Four charged spinless bosons on a sphere around a monopole

Four charged spinless bosons move on a continuous sphere of radius R = 0.5 bohr, pierced evenly by four flux quanta (all Landau levels, no Zeeman term). In units of R and ħ²/mR², and with kinetic momenta π, H = Σ½πᵢ² + ΣV over six pairs, with V = 0.5/r along the chord r. E is the lowest level with L = 0.

Bounds are rounded outwards (lower ones down, upper ones up). Gaps come from the printed numbers.

Shells l = 2, 3, 4, 5, … have energies 1, 4, 8, 13, … This symmetry first occurs in the configuration (2)⁴, and has 1, 1, 3, 1, 2, 2, 3, … multiplets at kinetic energies 4, 7, 10, 11, 14, 16, 17, … So r ≤ 2 gives E ≥ 4 + 6 × 0.25 = 5.5.

In Legendre polynomials 1/r = ΣPₖ and r = 4/3 − (4/5)P₁ − (4/21)P₂ − (4/45)P₃ − (4/77)P₄ − … By exchange symmetry and angular momentum J, that state and the first of some other symmetries have these numbers of pairs.
pair | J | ⟨1/r⟩ = ⟨P₀⟩ + ⟨P₁⟩ + … | ⟨r⟩ | L = 0 | L = 5 | L = 6 | L = 8
(2)², symmetric | 0 | 1 − 2/3 + 2/7 − 1/14 + 1/126 = 5/9 | 20/11 | 14/5 | 0 | 0 | 0
(2)², symmetric | 2 | 1 − 1/3 − 3/49 + 2/49 + 1/441 = 286/441 | 2600/1617 | 8/7 | 3 | 15/7 | 0
(2)², symmetric | 4 | 1 + 4/9 + 4/49 + 1/196 + 1/15876 ≈ 1.5312 | 0.96177 | 72/35 | 3 | 27/7 | 6
For L = 0, first order is 4 + 0.5 × (1.5556 + 0.7412 + 3.1499), so E ≤ 6.724. Bazley's V ≥ Π(ΠV⁻¹Π)⁻¹Π, with Π projecting on this configuration, puts 1/⟨r⟩ for ⟨1/r⟩, giving 4 + 0.5 × (1.5400 + 0.7108 + 2.1389) ≈ 6.195. The untouched levels start at 7, so E ≥ 6.194.

Projecting V + c on all products under a kinetic cut leaves the others above cut − 6c. For example 1/(V + 3.5) ≈ 0.253 − 0.0249P₁ − 0.0201P₂ − 0.0167P₃ − … Against Rayleigh–Ritz there, relative to the Coulomb shift 2.62:
cut | multiplets | c | lower | upper | gap | time
10 | 2 | 0.5 | 6.415 | 6.669 | 9.7% | 30 ms
16 | 8 | 1.5 | 6.513 | 6.631 | 4.5% | 0.13 s
20 | 18 | 2.2 | 6.535 | 6.626 | 3.5% | 0.35 s
28 | 38 | 3.5 | 6.553 | 6.623 | 2.7% | 1.9 s
At the last cut c = 0 would give 6.495. Altogether 6.553 ≤ E ≤ 6.623. In the trial state's main configurations, the projected (and trial) state has weight 0.985 (0.979) in (2)⁴, 0.011 (0.015) in (2)³(3), 0.002 (0.003) in (2)²(3)² and 0.001 (0.001) in (2)³(4), and its pairs average P₁ ≈ −0.227 (−0.227), P₂ ≈ 0.111 (0.104) and P₃ ≈ −0.032 (−0.035).

The same method encloses those other symmetries' lowest levels.
symmetry | first in | first order | lowest level | against E
L = 5 | (2)⁴ | 4 + 0.5 × (1.9456 + 4.5936) ≈ 7.270 | [6.964, 7.062] | 0.341 to 0.509 above
L = 6 | (2)⁴ | 4 + 0.5 × (1.3897 + 5.9061) ≈ 7.648 | [7.27, 7.41] | 0.647 to 0.857 above
L = 8 | (2)⁴ | 4 + 0.5 × (9.1872) ≈ 8.594 | [7.92, 8.08] | 1.297 to 1.527 above